Forces and potentials from energy bounds for ¹Σ⁺ and ³Σ⁺ in LiHeH⁴⁺ (line, R = 1.25 bohr)

Two electrons move in the continuum around fixed nuclei: Li, He and H lie on a line in that order, with spacing R, where R = 1.25. In atomic units Ĥ = h₁ + h₂ + 1/r₁₂, with h = −∇²/2 − 3/r_Li − 2/r_He − 1/r_H. Energies omit the nuclear repulsion, 2/1.25 + 6/1.25 + 3/2.5 = 7.6. The point group is C∞v, of whose rotations about the z axis only multiples of 45° are used to sort the states. In each of the sectors ¹Σ⁺ (totally symmetric) and ³Σ⁺, the levels are E₀ ≤ E₁ ≤ …, with each multiplet counted once. What does an enclosure of E₀ prove about the exact state?

Bounds are rounded outwards (lower ones and ρ down, upper ones up), and the factor 2λ + 2c − s is rounded up. Relative widths come from the printed numbers.

Certified lower bounds on the levels of h include −6.610 (1σ), −4.783 (2σ), −2.713 (3σ) and −2.351 (4σ). Their sums bound the levels of Ĥ, as the repulsion is positive. Bazley's projection, 1/r₁₂ ≥ (Q r₁₂ Q)⁻¹ with Q spanned by the pairs of 36 orbitals, restores part of it:

sector | some low configurations without repulsion | Bazley's E₀ ≥ | Bazley's E₁ ≥
¹Σ⁺ | (1σ)² −13.220, 1σ 2σ −11.393, (2σ)² −9.566 | −11.777 | −10.362
³Σ⁺ | 1σ 2σ −11.393, 1σ 3σ −9.323, 1σ 4σ −8.961 | −10.657 | −8.809

A normalized ψ of K correlated Gaussians has λ = ⟨Ĥ⟩ and r = (Ĥ − λ)ψ. Even with half its kinetic energy, h is certified to stay above −12.1. So with T the electrons' kinetic energy and any s > 0, Ĥ + c ≥ (T + s)/2 for c = 24.2 + s/2. Given ρ ≤ E₁ and μ ≥ ⟨r|(Ĥ + c)⁻¹|r⟩, the weighted Temple inequality bounds λ − E₀ by ε = μ(ρ + c)/(ρ − λ). Where Bazley's bound on E₀ is closer, ε is the distance to that. The part χ of ψ orthogonal to the exact state lies above ρ and has ⟨χ|Ĥ − E₀|χ⟩ ≤ ε, so ‖χ‖² ≤ b = ε/(ρ − λ) and ⟨χ|T|χ⟩ ≤ τ = 2ε + (2λ + 2c − s)b. By hydrogen's inequality ⟨χ|1/r|χ⟩ ≤ ‖χ‖‖∇χ‖, its 1/r₁₂ is at most √(bτ), and its Σ1/r over both electrons twice that. For an operator A ≥ 0, √⟨A⟩ obeys the triangle inequality, so the exact mean lies between the two values (√⟨ψ|A|ψ⟩ ± √⟨χ|A|χ⟩)², once the larger is divided by 1 − b. Each step is rounded outwards, with μ covering the rounding of λ, and each ± has one more unit in its last digit for the rounding of the root before it.

¹Σ⁺ has ρ = −10.362, s = 5 and c = 26.7. Some smaller bases give:

K | λ | μ | ε | b | τ | √(T in ψ) ± √τ | exact T
32 | −11.6702 | 0.00389 | 0.0486 | 0.0372 | 1.03 | 2.60 ± 1.03 | [2, 14]
64 | −11.67157 | 0.000421 | 0.00526 | 0.00402 | 0.112 | 2.598 ± 0.336 | [5.1, 8.7]
128 | −11.671726 | 3.18×10⁻⁵ | 0.000397 | 0.000304 | 0.00842 | 2.5984 ± 0.0919 | [6.28, 7.24]

At K = 256 (51 s), λ = −11.6717365 and μ = 3.17×10⁻⁶. Rounding up, ε = 0.0000396, b = 0.0000396/1.3097365 = 3.03×10⁻⁵, τ = 2·0.0000396 + 25.06·3.03×10⁻⁵ = 0.000839 and √(bτ) = 0.000160.

A | mean in ψ | its root ± √(bound in χ) | exact mean | relative width
T | 6.75186 | 2.5984 ± 0.0291 | [6.60, 6.91] | 4.6%
1/r₁₂ | 1.33938 | 1.1573 ± 0.0128 | [1.309, 1.370] | 4.6%
Σ1/r_Li | 4.77351 | 2.1848 ± 0.0180 | [4.69, 4.86] | 3.6%
Σ1/r_He | 2.24579 | 1.4986 ± 0.0180 | [2.19, 2.31] | 5.3%
Σ1/r_H | 0.95087 | 0.9751 ± 0.0180 | [0.916, 0.987] | 7.5%

³Σ⁺ has ρ = −8.809, s = 5 and c = 26.7. Some smaller bases give:

K | λ | μ | ε | b | τ | √(T in ψ) ± √τ | exact T
32 | −10.6360 | 0.00373 | 0.0210 | 0.0115 | 0.354 | 2.707 ± 0.596 | [4.4, 11.1]
64 | −10.63748 | 0.000438 | 0.00429 | 0.00235 | 0.0724 | 2.706 ± 0.271 | [5.9, 8.9]
128 | −10.637644 | 3.44×10⁻⁵ | 0.000337 | 0.000185 | 0.00570 | 2.7064 ± 0.0756 | [6.92, 7.75]

At K = 256 (49 s), λ = −10.6376550 and μ = 4.14×10⁻⁶. Rounding up, ε = 0.0000406, b = 0.0000406/1.8286550 = 2.23×10⁻⁵, τ = 2·0.0000406 + 27.13·2.23×10⁻⁵ = 0.000687 and √(bτ) = 0.000124.

A | mean in ψ | its root ± √(bound in χ) | exact mean | relative width
T | 7.32477 | 2.7064 ± 0.0264 | [7.18, 7.47] | 4.0%
1/r₁₂ | 0.72908 | 0.8539 ± 0.0113 | [0.709, 0.749] | 5.5%
Σ1/r_Li | 3.83067 | 1.9572 ± 0.0159 | [3.76, 3.90] | 3.7%
Σ1/r_He | 2.96858 | 1.7230 ± 0.0159 | [2.91, 3.03] | 4.0%
Σ1/r_H | 1.26235 | 1.1235 ± 0.0159 | [1.226, 1.299] | 5.8%

The total energy E is E₀ ∈ [λ − ε, λ] plus the centres' own 7.6. The virial theorem gives the force on a uniform stretch, −R dE/dR = E + ⟨T⟩:

state | E | E + ⟨T⟩ | dE/dR | the frame tends to
¹Σ⁺ | [−4.0718, −4.0717] | [2.5282, 2.8383] | [−2.28, −2.02] | expand
³Σ⁺ | [−3.0377, −3.0376] | [4.1423, 4.4324] | [−3.55, −3.31] | expand

The exact means are ordered as follows.
T: ¹Σ⁺ < ³Σ⁺
1/r₁₂: ³Σ⁺ < ¹Σ⁺
Σ1/r_Li: ³Σ⁺ < ¹Σ⁺
Σ1/r_He: ¹Σ⁺ < ³Σ⁺
Σ1/r_H: ¹Σ⁺ < ³Σ⁺